The 2pσ level of NH⁷⁺ at R = 1 bohr

An electron in ℝ³ has H = −½Δ − 7/r_A − 1/r_B in atomic units, with A and B fixed 1 apart. In ξ = r_A+r_B and η = r_B−r_A, 2pσ has axial angular momentum m = 0, no node in ξ and one node in η. We enclose the 2pσ eigenvalue E.

Bounds are rounded outwards (lower ones down, upper ones up). Gaps and percentages come from the printed numbers, unless stated otherwise.

At R = 0 the level is the 2p state of charge 8, at −8. 1sσ and 2pσ never cross, so at large R they end at −49/2 (n = 1 on A) and −49/8 (n = 2 on A), 2pσ with parabolic numbers n₁ = 0, n₂ = 1. The multipole series −49/8 − 1/R − 3/(7R²) − 6/(49R³) estimates −7.676, without proof.

With E = −2p², 2r_Ar_B(H−E) splits into
X = −∂(ξ²−1)∂ + p²(ξ²−1) − 8ξ on ξ > 1 and Y = −∂(1−η²)∂ + p²(1−η²) − 6η on |η| < 1.
Let α be X's lowest eigenvalue, and β Y's second. Both grow with p, and they cancel at the p of 2pσ. So any p and λ with α ≥ λ ≥ −β prove E ≥ −2p², and the reverse inequalities prove the reverse.

For a lower bound take p = 1.96 and λ = −5.27, and put ν = 8/2p = 100/49 and x = 3.92(ξ−1). Expand in Laguerre functions, f = e^(−x/2) Σ cₖLₖ(x). X is the diagonal 7.84(k+1/2) − ν(ν−1) − 8, plus D†D with D = x d/dx + x/2 − 51/49. D†D is a sum of squares that link neighbouring k. Dropping the squares that reach k ≥ 2 can only lower X + 5.27. It leaves a diagonal tail ≥ 14.7 and this form, exact in the proof and rounded here:
−0.9341c₀² + 6.906c₁² + (1.041c₀ + c₁)².
Gaussian elimination, here and below on the exact form, gives the pivots 0.149 (c₀), 0.644 (c₁). Each negative one counts an eigenvalue under λ, and with no negative pivot, α ≥ −5.27.

On series Σ (2l+1)uₗPₗ(η) of Legendre polynomials, Y − 5.27 has the form Σ [(2l+1)(l²+l−11.27)uₗ² + 6(l+1)(uₗ−uₗ₊₁)² + 3.8416(l+1)(l+2)(uₗ−uₗ₊₂)²/(2l+3)]. Dropping the squares that reach l ≥ 7 leaves a tail ≥ 44.73 and this symmetric 7×7 band matrix:
l | diagonal | to l+1 | to l+2 | pivot
0 | −2.709 | −6 | −2.561 | −2.71
1 | −5.200 | −12 | −4.610 | 8.09
2 | 12.80 | −18 | −6.586 | 10.3
3 | 60.26 | −24 | −8.537 | 12.2
4 | 149.6 | −30 | −10.48 | 27.6
5 | 280.6 | −36 | – | 159
6 | 446.0 | – | – | 421
With one negative pivot, β ≥ 5.27 and E ≥ −2(1.96)² ≥ −7.684.

For an upper bound keep every square, but set the coefficients with k ≥ 2 or l ≥ 7 to zero, which can only raise α and β. At p = 1.95, λ = −5.27 and ν = 80/39, X + 5.27 gives
−0.9865c₀² + 6.814c₁² + (1.051c₀ + c₁)² + (0.05128c₁)²,
which is about −0.54 at (c₀, c₁) = (6, −1), so α < −5.27. Y − 5.27 gives Σ [(2l+1)(l²+l−11.27)uₗ² + 6(l+1)(uₗ−uₗ₊₁)² + 3.8025(l+1)(l+2)(uₗ−uₗ₊₂)²/(2l+3)]:
l | diagonal | to l+1 | to l+2 | pivot
0 | −2.735 | −6 | −2.535 | −2.74
1 | −5.247 | −12 | −4.563 | 7.92
2 | 12.70 | −18 | −6.519 | 9.82
3 | 60.12 | −24 | −8.45 | 9.47
4 | 149.5 | −30 | −10.37 | −10.7
5 | 292.8 | −36 | – | 670
6 | 502.1 | – | – | 511
With 2 negative pivots, β < 5.27 and E < −7.605.

Keeping N Laguerre and L Legendre terms, and tuning p, gives these bounds on E. The spreads are the distances between the two bounds on α, and on β, at the true p.
N | L | α spread | β spread | lower | upper | gap/(−E) | time
0 | 0 | – | – | −69.5 | none | – | 5 ms
2 | 3 | 3×10⁻⁵ | 2 | −9.60 | −7.02 | 34% | 7 ms
2 | 5 | 3×10⁻⁵ | 0.1 | −7.82 | −7.64 | 2.4% | 7 ms
2 | 7 | 3×10⁻⁵ | 0.0005 | −7.65279 | −7.65215 | 0.0084% | 9 ms
2 | 9 | 3×10⁻⁵ | 3×10⁻⁷ | −7.652221 | −7.652175 | 0.00060% | 9 ms
3 | 9 | 3×10⁻⁷ | 3×10⁻⁷ | −7.65218586 | −7.65218497 | 1.2×10⁻⁵% | 6 ms
4 | 11 | 1×10⁻⁸ | 8×10⁻¹¹ | −7.652185104 | −7.652185090 | 1.8×10⁻⁷% | 7 ms
The first row, with no squares, solves 2p + 4/p − 16/p² = 12. With long cuts but one whole group of squares omitted, the bound is −28.4 without 6(1−η) (271% too low), −16.9 without p²(1−η²) (121% too low) and −8.65 without D†D (13% too low). The estimate −7.676 was 0.31% too low.

Uncertified, the eigenfunctions of X and Y for 2pσ have ⟨ξ⟩ = 1.331, ⟨ξ²⟩ = 1.875, ⟨η⟩ = 0.022 and ⟨η²⟩ = 0.298. So ⟨1/r_A⟩ = 2(1.331 + 0.022)/(1.875 − 0.298) = 1.72, ⟨1/r_B⟩ = 2(1.331 − 0.022)/(1.875 − 0.298) = 1.66. Their unrounded values give ⟨−½Δ⟩ = 6.02 and, by the virial theorem, dE/dR = 1.6.

Stretching NH⁷⁺ in 2pσ, cuts that reach a gap of 0.01% before rounding give:
R | p | N | L | E
0.5 | 1.0 | 2 | 6 | [−8.4630, −8.4624]
1 | 2.0 | 2 | 7 | [−7.6528, −7.6521]
1.5 | 2.8 | 2 | 9 | [−7.0468, −7.0465]
2.5 | 4.5 | 2 | 10 | [−6.6049, −6.6042]
4 | 7.2 | 2 | 13 | [−6.4042, −6.4039]
8 | 14 | 2 | 17 | [−6.2573, −6.2569]
At R = 0.5 the level is below both its limits, so neither −8 nor −49/8 bounds it from below.